Nine quantum particles joined as a tree with five leaves: bounds from springs

Nine distinguishable particles of mass 1 move in the three-dimensional continuum at zero total momentum. They are bonded along 12, 13, 15, 26, 28, 29, 34, 67, and H = Σpᵢ²/2mᵢ + Σ_bonds v(r), with ħ = 1. Bound the ground-state energy E for v = √r and v = r⁴.

Bounds are rounded outwards (lower ones down, upper ones up), and the constants in their formulas in the safe direction. Percentages come from the printed numbers.

If the kinetic energy is at least Σap², with each p conjugate to its bond, then E is at least the sum of the lowest levels e(a) of ap² + v. The naive split divides each particle's 1/2m equally among its bonds. Any springs kr²/2 on the bonds give a split that wastes nothing: if their ground state has ⟨r²⟩ = (3/2)D on a bond, then a = kD²/2 and p = Σₗ⟨rₗ·r⟩pₗ/⟨r²⟩ (optimized Hall–Post). In the tables D, a and e are rounded down in turn, and sums count each bond of a row. For k = 1 the normal modes' z = ω² solve (z − 1)(z⁷ − 15z⁶ + 86z⁵ − 240z⁴ + 343z³ − 243z² + 79z − 9) = 0, and are 0.243, 0.537, 0.689, 1, 2.13, 2.42, 3.64, 5.34, so Σω = ΣD ≈ 10.29.
bonds | naive a | D | a
12 | 1/6 + 1/8 = 7/24 | 1.17157 | 0.68628
13 | 1/6 + 1/4 = 5/12 | 1.25333 | 0.78541
15 | 1/6 + 1/2 = 2/3 | 1.32277 | 0.87486
26 | 1/8 + 1/4 = 3/8 | 1.22879 | 0.75496
28, 29 | 1/8 + 1/2 = 5/8 | 1.30241 | 0.84813
34 | 1/4 + 1/2 = 3/4 | 1.35488 | 0.91784
67 | 1/4 + 1/2 = 3/4 | 1.35335 | 0.91577

For v = √r, scaling gives e(a) ≥ 1.83339 a^(1/5). The best springs obey k ∝ 1/D^(3/4), solved by iteration (0.08 s) and rounded.
bond | naive e | e at k = 1 | tuned k | D | a | e
12 | 1.432 | 1.70041 | 1 | 1.18248 | 0.69912 | 1.70673
13 | 1.538 | 1.74692 | 0.93 | 1.30147 | 0.78762 | 1.74790
15 | 1.690 | 1.78501 | 0.88 | 1.40563 | 0.86935 | 1.78276
26 | 1.506 | 1.73316 | 0.95 | 1.26548 | 0.76068 | 1.73578
28 (×2) | 1.668 | 1.77397 | 0.89 | 1.37723 | 0.84405 | 1.77226
34 | 1.730 | 1.80222 | 0.85 | 1.46598 | 0.91336 | 1.80045
67 | 1.730 | 1.80140 | 0.85 | 1.46350 | 0.91027 | 1.79923
Summing over bonds gives E ≥ 12.962 (naive), 14.11706 (k = 1) and 14.11737 (tuned k). Parabolas α + 0.166 kr²/2 that touch v lie above it, so envelope theory gives Σα + (3/2)Σω ≤ 8.964 + 14.661 × √0.166, and E ≤ 14.938. A Gaussian with variances sD has ⟨H⟩ ≤ 3.6651/s + 10.640 s^(1/4), so E ≤ 14.181 at s = 1.29. Write it as exp(−ρ²/4s). Any function of this hyperradius ρ sees at most −0.61085∇² + 4.8452 √ρ in 24 dimensions, the operator that reproduces those terms, so E ≤ 14.171. On a tree, a product of two-body ground states has no cross terms, so E ≤ 8 e(1) ≤ 14.668, as e(1) ≤ 1.8334.
Thus 14.11737 ≤ E ≤ 14.171. Relative to the best upper bound, the three splits fall short by 8.5%, 0.38% and 0.38%, and the envelope misses by 5.4%. Tuning the springs closes under 1% of the gap left at k = 1.

For v = r⁴, scaling gives e(a) ≥ 3.79967 a^(2/3). The best springs obey k ∝ D, solved by iteration (0.08 s) and rounded.
bond | naive e | e at k = 1 | tuned k | D | a | e
12 | 1.671 | 2.9562 | 0.9 | 1.22715 | 0.67765 | 2.9314
13 | 2.119 | 3.2345 | 0.95 | 1.28521 | 0.78458 | 3.2322
15 | 2.899 | 3.4756 | 0.98 | 1.33884 | 0.87832 | 3.4848
26 | 1.975 | 3.1503 | 0.93 | 1.27096 | 0.75113 | 3.1397
28 (×2) | 2.777 | 3.4045 | 0.97 | 1.32439 | 0.85069 | 3.4113
34 | 3.136 | 3.5885 | 1 | 1.35674 | 0.92037 | 3.5951
67 | 3.136 | 3.5831 | 1 | 1.35591 | 0.91924 | 3.5922
Summing over bonds gives E ≥ 20.490 (naive), 26.7972 (k = 1) and 26.7980 (tuned k). Parabolas α + 4.06 kr²/2 that touch v lie below it, so envelope theory gives Σα + (3/2)Σω ≥ −7.644 + 15.152 × √4.06, and E ≥ 22.886. A Gaussian with variances sD has ⟨H⟩ ≤ 3.7881/s + 206.30 s², so E ≤ 27.137 at s = 0.209. Functions of its hyperradius see at most −0.63135∇² + 0.33061 ρ⁴ in 24 dimensions, so E ≤ 27.068. On a tree, a product of two-body ground states has no cross terms, so E ≤ 8 e(1) ≤ 30.398, as e(1) ≤ 3.79968.
Thus 26.7980 ≤ E ≤ 27.068. Relative to the best upper bound, the three splits fall short by 24%, 1.0% and 1.0%, and the envelope misses by 15%. Tuning the springs closes under 1% of the gap left at k = 1.